Three proposed lower bounds for masses 3, 1 and ∞ and charges −1, −3/4 and 3/2

In the 3D continuum (ħ = 1), three particles with masses 3, 1 and ∞ and charges −1, −3/4 and 3/2 have
H = p₁²/6 + p₂²/2 + 3/(4r₁₂) − 3/(2r₁₃) − 9/(8r₂₃).
E is the bottom of the spectrum, with particle 3 fixed.
Test these claims.
(a) The state exp(−9r₁₃/2 − 9r₂₃/8) minimizes the rest of H, and any change to it costs energy, so adding its repulsion gives E ≥ −513/128 + (3/4)·1.044.
(b) In the bare ground state ⟨r₁₂⟩ ≤ 1.386, so Cauchy–Schwarz bounds 3/(4r₁₂) by (3/4)/1.386 times its projector, and E ≥ −513/128 + (3/4)/1.386.
(c) 1/r₁₂ ≥ 1/(r₁₃ + r₂₃) ≥ (1/r₁₃ + 1/r₂₃)/4 lowers both attractions by 3/16, so E ≥ −3·(21/16)²/2 − (15/16)²/2.

Final and intermediate bounds are rounded outwards (lower ones down, upper ones up) unless marked otherwise, with their coefficients rounded in the safe direction. The gap comes from the printed bounds.

1. A trial state. Any state's mean energy bounds E from above. Put r₁₂ = x + y, r₁₃ = x + z, r₂₃ = y + z, with volume r₁₂r₁₃r₂₃ dx dy dz. For the weight exp(−αx − βy − γz), let Π = αβγ. In units of 1/Π³, the overlap (the integral of 1) is 2(α + β + γ)(αβ + αγ + βγ) − 4Π, and the integral of 1/r₁₂ is 2α²β² + (α + β + γ)Π. By parts, ψ = e^(−F) has ⟨p²⟩ = ⟨∇²F⟩/2. Take ψ = exp(−5r₁₃ − r₂₃/2).
ψ² has (α, β, γ) = (10, 1, 11), Π = 110 and overlap 2·22·131 − 4·110 = 5324. 1/r₁₂ gives 2·10² + 2420 = 2620, 1/r₁₃ gives 2·110² + 2420 = 26620 and 1/r₂₃ gives 2·11² + 2420 = 2662.
Then p₁² gives 5·26620 = 133100 and p₂² gives (1/2)·2662 = 1331. The kinetic energy is (1/6)·133100 + (1/2)·1331 = 137093/6 and the net attraction is −(3/4)·2620 + (3/2)·26620 + (9/8)·2662 = 163839/4.
Multiplying the exponents by λ gives ⟨H⟩ ≤ 4.2917λ² − 7.6934λ. At λ ≈ 0.8963, E ≤ −7.6934²/(4·4.2917) ≤ −3.447.

2. A bound that holds. Without 3/(4r₁₂) the ground state is exp(−9r₁₃/2 − 9r₂₃/8), at −27/8 − 81/128 = −513/128, and the next level is 243/512 higher. The bare ground state has ⟨r₁₂⟩ = 3/9 + 3/(9/4) − (3·(9/2)² + 7·(9/2)·(9/8) + 3·(9/8)²)/(2·(45/8)³) ≤ 1.386, so by Cauchy–Schwarz 3/(4r₁₂) is at least (3/4)/1.386 times its projector. That lifts this one state and leaves the next level where it is.
E ≥ −513/128 + min((3/4)/1.386, 243/512) = −1809/512 ≥ −3.534.

3. The claims.
(a) comes to −3.225 (rounded down), and is false: the trial state lies at least 0.222 below it. A small change costs only at second order, and lowers the repulsion at first order. First-order perturbation theory is an upper bound.
(b) comes to about −3.467, which the bounds here don't decide. The argument fails. States orthogonal to the bare one get no repulsion from the projector, and start 243/512 higher, which is less than (3/4)/1.386 ≈ 0.5411.
(c) comes to −3.024 (rounded down), and is false: the trial state lies at least 0.423 below it. The second inequality is reversed: at the radii 2/9 and 16/9 its sides are 0.5 and 1.27.

Result: −3.534 ≤ E ≤ −3.447. The gap is 2.5% of the trial state's total binding, 3.447.